Hydrogen in a hard sphere with a field gradient

In atomic units and without spin, H = ½p² − 1/r + 0.3(2z² − x² − y²) in the continuum ball r < 2, with ψ = 0 at its wall. Enclose E, the lowest level with L_z = 2 and even parity in z. Levels are counted within that sector.

Bounds are rounded outwards (lower ones and floors down, upper ones up). Gaps come from the printed numbers.

Split off U = 0.3(2z² − x² − y²), which is at least −1.2 in the ball. The rest separates, and local energies bound its first levels:
level | orbital | at least | with U = −1.2
1 | 3d | 3.327 | 2.127
2 | 5g | 7.646 | 6.446
3 | 4d | 9.314 | 8.114

Try f = r²(2 − r)Y(2, 2), where Y(ℓ, m) are normalized spherical harmonics with Condon–Shortley signs.
  (2z² − x² − y²)Y(2, 2) = r²[−(4/7)Y(2, 2) + (2√3/7)Y(4, 2)], and ⟨r²⟩ = 112/55.
With ⟨½p²⟩ = 9/2 and ⟨1/r⟩ = 3/4, E ≤ 4.5 − 0.75 − 96/275 ≤ 3.401, and the variance is 8.206. Temple's bound E ≥ ⟨H⟩ − variance/(ρ − ⟨H⟩) needs a floor ρ under level 2 but above ⟨H⟩, and 6.446 is one.

To raise it, replace U by sU − 1.2(1 − s), so that every level rises with s. A floor ρ for one level then stays valid at larger s. There, each negative root of (H − ρ)v = μ(H − ρ)²v in a basis gives a floor ρ + 1/μ for one of the levels below (Lehmann). With 56 polynomials, and each s chosen beforehand from their Ritz values:
s | floor used | new floors, from level 1 | seconds, given the matrices
1 | 8.114 for level 3 | 3.016, 7.740 | 0.005
With ρ = 7.740 as the floor for level 2, the single function f gives E ≥ 3.4009 − 8.206/4.339 ≥ 1.5.

Lehmann's lower bound is Temple's for the best mixture. Here it and Ritz's upper bound use polynomials in r, x, y and z that vanish at the wall, and Δ ≈ 4.72 is the distance to level 2.
degree | functions | Lehmann from 6.446 | Lehmann from 7.740 | Ritz | gap/Δ | seconds, given the matrices
3 | 1 | 0.7 | 1.5 | 3.5 | 0.42 | 0.005
4 | 2 | 2.998 | 3.009 | 3.038 | 0.0061 | 0.006
5 | 4 | 3.002 | 3.010 | 3.022 | 0.0025 | 0.005
6 | 6 | 3.01602 | 3.01635 | 3.01648 | 2.8e-5 | 0.005
7 | 9 | 3.01620 | 3.016374 | 3.016420 | 9.7e-6 | 0.005
9 | 16 | 3.01639165 | 3.01639203 | 3.01639241 | 8.1e-8 | 0.005

The best function has ⟨2z² − x² − y²⟩ ≈ −1.10 (f has −1.16), and its largest weights are 0.99661 on Y(2, 2), 0.00338 on Y(4, 2) and 5.9e-6 on Y(6, 2) (uncertified).

Scaling the applied field:
factor | steps in s | level 2's floor before | after | lower | upper
0.1 | 0 | 7.526 | 7.526 | 3.29805 | 3.29806
0.3 | 0 | 7.286 | 7.286 | 3.23799 | 3.23800
0.7 | 1 | 6.806 | 7.720 | 3.11346 | 3.11347
1 | 1 | 6.446 | 7.740 | 3.01639 | 3.01640
1.3 | 1 | 6.086 | 7.673 | 2.91633 | 2.91634